Weighted cluster bounds for the t–J–V model on the comb at n = 1/4

Spin-½ electrons move on an infinite one-dimensional lattice with sites A and B in each cell, and the operators c are projected so that no site is doubly occupied. Each cell's bonds, with the far end's cell offset in brackets, are of two types:
  α (backbone): A–A(1)
  β (teeth): A–B
Coordination numbers are 3 for A, and 1 for B.

  H = Σ_bonds [−t T_ij + V n_i n_j + J(S_i·S_j − (1/4) n_i n_j)],

with T_ij = Σ_σ (c†_iσ c_jσ + h.c.), n_i = n_i↑ + n_i↓ and S_i the spin at i. Here t = 1, V = 1 and J = 1. There are n = 1/4 electrons per site, or 1/2 per cell, and e is the ground-state energy per site. How well do clusters of 2 to 10 sites bound e from below?

Bounds are rounded outwards (lower ones down, upper ones up), and levels are rounded down unless marked “about”. Unless stated otherwise, gaps and percentages come from the printed numbers.

Single bonds. Sharing each site's terms equally among its bonds writes H − μ Σ n_i, with μ = −1.8, as a sum of two-site operators h.
  α, 1 per cell (1 = A, 2 = A): h = −T_12 + S_1·S_2 + 0.75 n_1 n_2 + 0.6(n_1 + n_2). With N = 0 to 2 electrons the lowest levels are 0, −0.4 and 1.2.
  β, 1 per cell (1 = A, 2 = B): h = −T_12 + S_1·S_2 + 0.75 n_1 n_2 + 0.6 n_1 + 1.8 n_2. The levels are 0, 1.2 − 0.2√34 ≥ 0.0338 and 2.4.
A cell has ⟨Σ n_i⟩ = 0.5, so e ≥ [−0.4 + 0 − 1.8 × 0.5]/2 = −0.6500.

Upper bounds come from trial states. Uncorrelated sites, filled at random, have energy 3/64. A Fermi sea with one fixed spin direction on each site (a net spin of 0.12 per site) gives e ≤ −0.4272. Matrix-product states of bond dimension 16, 40 and 100 give e ≤ −0.4589, −0.4600 and −0.4602. A gap is the distance from a lower bound to −0.4602, relative to the energy 3/64 + 0.4602 ≈ 0.5071 gained over the uncorrelated sites.

Anderson's clusters. Averaging a ground state over the lattice's symmetries keeps its energy and gives equivalent terms equal means. So if a cluster operator h has the same total coefficient, for each type of term, as one cell of H − μ Σ n_i, then 2e − 0.5μ = ⟨h⟩, which is at least the lowest level λ of h over all sectors of particle number and Sᶻ. Each bound has its own best μ, and a cluster's means refer to a mixture of the lowest states of h with the right density. The table gives the lower bound on e when each total is shared equally, and when the shares are optimized. Sites are named by position, so B1 is site B of cell 1.
row | sites | shape | bonds | largest sector | equal weights | optimized | gap | seconds
(a) | A0 B0 A1 | path | 1α 1β | 6 | −0.6124 | −0.6036 | 28% | <0.1
(b) | A0 B0 A1 B1 | path | 1α 2β | 12 | −0.6036 | −0.6036 | 28% | <0.1
(c) | A0 A1 B1 A2 | star | 2α 1β | 12 | −0.6056 | −0.5283 | 13% | <0.1
(d) | A0 B0 A1 B1 A2 | tree | 2α 2β | 30 | −0.5286 | −0.5106 | 9.9% | <0.1
(e) | A0 B0 A1 B1 A2 B2 | tree | 2α 3β | 90 | −0.5088 | −0.5032 | 8.5% | <0.1
(f) | A0 A1 B1 A2 B2 A3 | tree | 3α 2β | 90 | −0.5379 | −0.5003 | 7.9% | <0.1
(g) | A0 B0 A1 B1 A2 B2 A3 | tree | 3α 3β | 210 | −0.5201 | −0.4982 | 7.5% | 0.3
(h) | A0 B0 A1 B1 A2 B2 A3 B3 | tree | 3α 4β | 560 | −0.5107 | −0.4972 | 7.3% | 0.6
(i) | A0 A1 B1 A2 B2 A3 B3 A4 | tree | 4α 3β | 560 | −0.5233 | −0.4870 | 5.3% | 0.5
(j) | A0 B0 A1 B1 A2 B2 A3 B3 A4 | tree | 4α 4β | 1680 | −0.4995 | −0.4818 | 4.3% | 2
(k) | A0 B0 A1 B1 A2 B2 A3 B3 A4 B4 | tree | 4α 5β | 4200 | −0.4862 | −0.4783 | 3.6% | 6
(l) | A0 A1 B1 A2 B2 A3 B3 A4 B4 A5 | tree | 5α 4β | 4200 | −0.5051 | −0.4767 | 3.3% | 7
With equal weights (f), (g), (h), (i) and (l) each lose to some smaller cluster. Optimized, (j) with 9 sites beats every equal-weight row.

Number the sites as listed, from 1. Row (a) has bonds α 13, β 12. Its optimized weights, at μ = −2.41, round to
  h = −T_13 − T_12 + S_1·S_3 + S_1·S_2 + 0.75 n_1 n_3 + 0.75 n_1 n_2 + 1.41 n_1 + n_3 + 2.41 n_2.
With 0, 1, 2, … electrons the lowest levels are about 0.000, −0.002, 1.64, 5.32. The proved minimum gives e ≥ [−0.0023 − 2.41 × 0.5]/2 ≥ −0.6037. A separate certificate, not shown, has less rounded coefficients, and its own minimum over all particle numbers gives −0.6036.

Row (e) has bonds α 13 35, β 12 34 56. Its optimized weights, at μ = −1.12, round to
  h = −(T_13 + T_35)/2 − 0.8(T_12 + T_56)/2 − 0.2 T_34 + (S_1·S_3 + S_3·S_5)/2 + 1.06(S_1·S_2 + S_5·S_6)/2 − 0.06 S_3·S_4 + 0.75(n_1 n_3 + n_3 n_5)/2 − 0.03(n_1 n_2 + n_5 n_6)/2 + 0.78 n_3 n_4 + 0.68(n_1 + n_5)/2 + 0.44 n_3 + 1.1(n_2 + n_6)/2 + 0.02 n_4.
The levels are about 0.00, −0.446, −0.447, −0.21, 0.21, 0.68, 2.73. The proved minimum gives e ≥ [−0.4471 − 1.12 × 0.5]/2 ≥ −0.5036. A separate certificate with less rounded coefficients gives −0.5032.

Row (f) has bonds α 12 24 46, β 23 45. Its optimized weights, at μ = −1.29, round to
  h = −0.4(T_12 + T_46)/2 − 0.6 T_24 − (T_23 + T_45)/2 + 0.53(S_1·S_2 + S_4·S_6)/2 + 0.47 S_2·S_4 + (S_2·S_3 + S_4·S_5)/2 + 0.68(n_1 n_2 + n_4 n_6)/2 + 0.07 n_2 n_4 + 0.75(n_2 n_3 + n_4 n_5)/2 + 0.11(n_1 + n_6)/2 + 1.18(n_2 + n_4)/2 + 1.29(n_3 + n_5)/2.
The levels are about 0.00, −0.357, −0.355, −0.12, 0.33, 1.52, 3.19. The proved minimum gives e ≥ [−0.3568 − 1.29 × 0.5]/2 = −0.5009. A separate certificate with less rounded coefficients gives −0.5003.

Row (i) has bonds α 12 24 46 68, β 23 45 67. In its certificate, at μ = −0.92, h is the sum over rows of the coefficient times the average of the operators.
operators | equal share | mean at equal shares (uncertified) | optimized coefficient, rounded
T_ij on α bonds, total −1:
  T_12, T_68 | 1/2 | 0.54 | −0.23
  T_24, T_46 | 1/2 | 0.51 | −0.77
T_ij on β bonds, total −1:
  T_23, T_67 | 2/3 | 0.58 | −0.7
  T_45 | 1/3 | 0.42 | −0.3
S_i·S_j on α bonds, total 1:
  S_1·S_2, S_6·S_8 | 1/2 | −0.01 | 0.59
  S_2·S_4, S_4·S_6 | 1/2 | −0.07 | 0.41
n_i n_j on α bonds, total 0.75:
  n_1 n_2, n_6 n_8 | 1/2 | 0.01 | 0.5
  n_2 n_4, n_4 n_6 | 1/2 | 0.11 | 0.25
S_i·S_j on β bonds, total 1:
  S_2·S_3, S_6·S_7 | 2/3 | −0.004 | 0.88
  S_4·S_5 | 1/3 | −0.01 | 0.12
n_i n_j on β bonds, total 0.75:
  n_2 n_3, n_6 n_7 | 2/3 | 0.01 | 0.29
  n_4 n_5 | 1/3 | 0.01 | 0.46
n_i on A, total 0.92:
  n_1, n_8 | 2/5 | 0.17 | −0.06
  n_2, n_6 | 2/5 | 0.47 | 0.61
  n_4 | 1/5 | 0.35 | 0.37
n_i on B, total 0.92:
  n_3, n_7 | 2/3 | 0.19 | 0.73
  n_5 | 1/3 | 0.14 | 0.19
The levels are about 0.00, −0.39, −0.514, −0.512, −0.44, −0.22, 0.40, 1.08, 2.46. The proved minimum gives e ≥ [−0.5145 − 0.92 × 0.5]/2 ≥ −0.4873. A separate certificate with less rounded coefficients gives −0.4870. Equal weights let ⟨n_2⟩ exceed ⟨n_1⟩ by 0.30, and the optimum brings both to about 0.36.

Reweighting (i) gains 0.0363, or 58% of its gap at equal weights. By the unrounded bounds of separate runs, reweighting only n_i gives 67% of that gain, only n_i n_j gives 49%, only S_i·S_j gives 41% and only T_ij gives 7%. Reweighting all but n_i gives 74%, all but n_i n_j gives over 99%, all but S_i·S_j gives over 99% and all but T_ij gives 92%.

The gap 0.0268 of (i) splits among the terms of H by the difference of their uncertified means:
term | coefficient per site | mean in the bound | in the best trial state | part of the gap
T_ij on α bonds | −0.5 | 0.55056 | 0.51097 | 0.0198
T_ij on β bonds | −0.5 | 0.42771 | 0.42454 | 0.0016
S_i·S_j on α bonds | 0.5 | −0.04055 | −0.03551 | 0.0025
n_i n_j on α bonds | 0.375 | 0.05960 | 0.06685 | 0.0027
S_i·S_j on β bonds | 0.5 | −0.00538 | −0.00529 | 0.00005
n_i n_j on β bonds | 0.375 | 0.00736 | 0.00756 | 0.0001

Result: −0.4767 ≤ e ≤ −0.4602, a gap of 3.3%. The lower bound comes from row (l), by a separate certificate that is not shown. The best mean-field energy found, −0.4272, is too high by 0.0330 to 0.0495.